Band bottom of a face-centred cubic array of antidots with space group Fd3̄m

A particle in the infinite continuum has H = −∇²/(4π²) + V. The cell is spanned by perpendicular vectors of length 1, with extra translations (0, 1/2, 1/2), (1/2, 0, 1/2) and (1/2, 1/2, 0). With centres in fractional coordinates, V = 10 in balls of radius 0.1 centred at (0, 0, 0), (0, 1/4, 1/4), (1/4, 0, 1/4) and (1/4, 1/4, 0); and V = 0 elsewhere. Bound its least energy E₀.

Bounds are rounded outwards (lower ones down, upper ones up), and each term in a sum's upper bound is rounded up. Percentage widths come from the printed numbers.

The balls fill f = 16×(4π/3)×0.1³ ≈ 0.06702 of the cell. So ⟨V⟩ ≈ 0.6702, its variance is σ² ≈ 6.253, and 0 ≤ E₀ ≤ 0.671. Wave vectors are listed in the reciprocal basis, so exp(2πi G·r) is periodic for integers G = (h, j, l) that are all even or all odd, and |G|² = h² + j² + l². The ground state is periodic, and every wave but the constant has kinetic energy t = |G|² ≥ 3. Temple's bound is ⟨V⟩ − σ²/(3 − ⟨V⟩) ≥ −2.02, no better than min V. Capping all those t at 3 lowers H to 3 + V minus 3 times the projector on the constant. So E is a lower bound if 3 + V − E is positive, with harmonic mean at least 3. At E = 0.156 that mean is 1/(0.06702/12.844 + 0.93298/2.844) ≈ 3.0006.

The Fourier coefficients are V(G) = V f F S, where F = 3(sin x − x cos x)/x³ at x = 2π|G| × radius, and S is the mean of exp(−2πi G·r) over the centres. Let w sum |V(G)|² over a set of equivalent G, so that by Parseval the w total σ². Among the first shells, it vanishes for (2, 0, 0), (2, 2, 0) and (4, 2, 0). Off the constant, H ≥ t, so by the Schur complement any E below 3 with Σ w/(t − E) ≤ ⟨V⟩ − E is a lower bound. Try E = 0.07, with F and w calculated from unrounded values:

G | count | t | x | F | S | w | w/(t − 0.07) ≤
(1, 1, 1) | 8 | 3 | 1.09 | 0.886 | −0.5 | 0.7059 | 0.2410
(3, 1, 1) | 24 | 11 | 2.08 | 0.628 | 0.5 | 1.063 | 0.0973
(2, 2, 2) | 8 | 12 | 2.18 | 0.600 | 1 | 1.293 | 0.1084
(4, 0, 0) | 6 | 16 | 2.51 | 0.495 | 1 | 0.6612 | 0.0416
(3, 3, 1) | 24 | 19 | 2.74 | 0.425 | 0.5 | 0.4872 | 0.0258

The remaining 2.043, or 33% of σ², has t ≥ 24 and adds at most 0.0854. The total, 0.5995, is under ⟨V⟩ − E ≥ 0.6002, so E₀ ≥ 0.07, which is worse than 0.156.

Now keep all waves below t = Λ, and write [g] for a function's matrix in them. Schur's bound subtracts ([V²] − [V]²)/(Λ − E) from [V]. Capping the kinetic energy at Λ replaces [V] by [1/(Λ + V − E)]⁻¹ − Λ + E, since a positive g is at least [1/g]⁻¹. Either way, E is a lower bound if t plus that matrix has no eigenvalue below E.

waves | Λ | Ritz (upper) | Schur | capped | width/(⟨V⟩ − E₀) | time
1 | 3 | 0.68 | −0.93 | 0.15 | 175% | 5 ms
15 | 8 | 0.48 | −0.03 | 0.27 | 69% | 5 ms
59 | 16 | 0.393 | 0.311 | 0.333 | 20% | 10 ms
169 | 32 | 0.371 | 0.348 | 0.351 | 6.6% | 45 ms
411 | 56 | 0.370 | 0.357 | 0.358 | 4.0% | 0.3 s
965 | 99 | 0.3666 | 0.3621 | 0.3623 | 1.4% | 3.3 s

So 0.3623 ≤ E₀ ≤ 0.3666. The table's percentages take ⟨V⟩ − E₀ as 0.3036. From 169 waves on, the width falls about as Λ^−1.4. The Ritz state has kinetic energy 0.17, and 2.0% of its weight in the balls, which fill 6.7%.

Second-order perturbation theory has Σw/t ≈ 0.2353 + 0.0966 + 0.1078 + 0.0413 + 0.0256, plus at most 0.0852. Its energy, in [0.078, 0.164], is provably too low.

At other strengths:

V scaled by | ⟨V⟩ | capped, one wave | E₀ from 411 waves
−1 | −0.670 | −7.277 | [−1.893, −1.810]
0.25 | 0.168 | 0.092 | [0.1384, 0.1397]
1 | 0.670 | 0.156 | [0.358, 0.370]
4 | 2.681 | 0.187 | [0.587, 0.637]